The order of the low levels of HeH₄⁴⁺ (line, R = 2 bohr)

Two electrons move in the continuum around fixed nuclei: He, H(1), H(2), H(3) and H(4) lie on a line in that order, with spacing R, where R = 2. In atomic units Ĥ = h₁ + h₂ + 1/r₁₂, with h = −∇²/2 − 2/r_He − 1/r_H(1) − 1/r_H(2) − 1/r_H(3) − 1/r_H(4). Energies omit the nuclear repulsion, 3·1/2 + 2/2 + 2·1/4 + 2/4 + 1/6 + 2/6 + 2/8 = 4.25. The point group is C∞v, of whose rotations about the z axis only multiples of 45° are used to sort the states. Levels are numbered 1¹Σ⁺, 2¹Σ⁺, … in each sector. How much of their order can be proved?

Bounds are rounded outwards (lower ones down, upper ones up). Gaps come from the printed numbers.

The states of h below −0.85 are counted by the eigenvalues above 1 of its Birman–Schwinger kernel. Expanding that in 1925 Sturmians, with a bound on the rest, shows that eigenvalue number 24 is at most 0.982, so there are only 23: 9×σ + 5×π + 2×δ. Gaussian orbitals |i⟩ approximate those, and 5×σ + 3×π more allow for correlation. Bounds on their residuals prove h ≥ Σ eᵢ|i⟩⟨i| − 0.85(1 − P), where P projects on all 34. These are the main ones used below, with their radius about the centre of charge, their mean inverse distance from each kind of centre (which shows where they sit) and their e:

orbital | √⟨r²⟩ | ⟨1/r_He⟩ | ⟨1/r_H(1)⟩ | ⟨1/r_H(2)⟩ | ⟨1/r_H(3)⟩ | ⟨1/r_H(4)⟩ | e
1σ | 3.31 | 1.93 | 0.56 | 0.26 | 0.17 | 0.13 | −3.0724
2σ | 1.76 | 0.40 | 0.82 | 0.85 | 0.43 | 0.23 | −2.3437
3σ | 2.65 | 0.35 | 0.62 | 0.54 | 0.78 | 0.38 | −2.0834
4σ | 3.18 | 0.31 | 0.48 | 0.67 | 0.59 | 0.57 | −1.7794
1π | 2.9 | 0.44 | 0.51 | 0.38 | 0.24 | 0.16 | −1.5385
5σ | 4.1 | 0.23 | 0.30 | 0.42 | 0.61 | 0.81 | −1.3969

Without repulsion a configuration has its bare energy, the sum of its e. A state with an electron outside P is only known to lie above −3.0724 − 0.85 = −3.9224, a ceiling on every bound from these orbitals. Bazley's projection restores part of the repulsion: by Cauchy–Schwarz, 1/r₁₂ is at least the operator that is (Q r₁₂ Q)⁻¹ on a set Q of configurations and 0 elsewhere, so that replacement lowers every level. Here Q holds all 1156 products, and the true Ĥ in the same space gives upper bounds (35 s). Each gap is relative to the level's distance below the one-electron ion at −3.069.

level | leading configuration (uncertified) | its bare energy | lower | upper | gap
1¹Σ⁺ | 1σ 2σ 49% | −3.0724 − 2.3437 = −5.4161 | −5.227 | −5.182 | 2.1%
1³Σ⁺ | 1σ 2σ 85% | −3.0724 − 2.3437 = −5.4161 | −5.122 | −5.116 | 0.29%
2¹Σ⁺ | 1σ 3σ 42% | −3.0724 − 2.0834 = −5.1558 | −5.076 | −5.042 | 1.7%
2³Σ⁺ | 1σ 3σ 72% | −3.0724 − 2.0834 = −5.1558 | −4.872 | −4.864 | 0.45%
3¹Σ⁺ | 1σ 4σ 39% | −3.0724 − 1.7794 = −4.8518 | −4.817 | −4.789 | 1.6%
3³Σ⁺ | 1σ 4σ 78% | −3.0724 − 1.7794 = −4.8518 | −4.575 | −4.564 | 0.74%
4¹Σ⁺ | 1σ 4σ 46% | −3.0724 − 1.7794 = −4.8518 | −4.516 | −4.479 | 2.6%
1³Π | 1σ 1π 65% | −3.0724 − 1.5385 = −4.6109 | −4.287 | −4.281 | 0.50%
1¹Π | 1σ 1π 59% | −3.0724 − 1.5385 = −4.6109 | −4.282 | −4.276 | 0.50%
4³Σ⁺ | 1σ 5σ 88% | −3.0724 − 1.3969 = −4.4693 | −4.262 | −4.250 | 1.0%
5¹Σ⁺ | 1σ 5σ 67% | −3.0724 − 1.3969 = −4.4693 | −4.237 | −4.208 | 2.5%

The same calculation puts every other level at −4.202 or above, so exactly 5·1 + 1·2 + 4·3 + 1·6 = 25 states lie lower, counting each level's spin and spatial degeneracy. The proved order is 1¹Σ⁺ < 1³Σ⁺ < 2¹Σ⁺ < 2³Σ⁺ < 3¹Σ⁺ < 3³Σ⁺ < 4¹Σ⁺ < {1³Π, 1¹Π} < 4³Σ⁺ < 5¹Σ⁺, with overlapping enclosures in braces.

Separate Temple–Lehmann bounds with correlated Gaussians narrow 1¹Σ⁺ to [−5.18754, −5.18671], 1³Σ⁺ to [−5.117409, −5.116922], 2¹Σ⁺ to [−5.0477, −5.0464], 3¹Σ⁺ to [−4.7951, −4.7928], 4¹Σ⁺ to [−4.4922, −4.4851] and 1³Π to [−4.28303, −4.28138].

Where one configuration makes up at least half of both a triplet and a singlet of the same symmetry, the best of these enclosures test Hund's rule. The means are those of the pure configuration in each spin:

configuration | levels | ⟨r₁₂⟩ | ⟨1/r₁₂⟩ | singlet − triplet | lower level
1σ 1π | 1³Π, 1¹Π | 2.93, 2.82 | 0.416, 0.469 | [−0.00062, 0.00703] | undecided
1σ 5σ | 4³Σ⁺, 5¹Σ⁺ | 6.38, 6.35 | 0.211, 0.236 | [0.013, 0.054] | triplet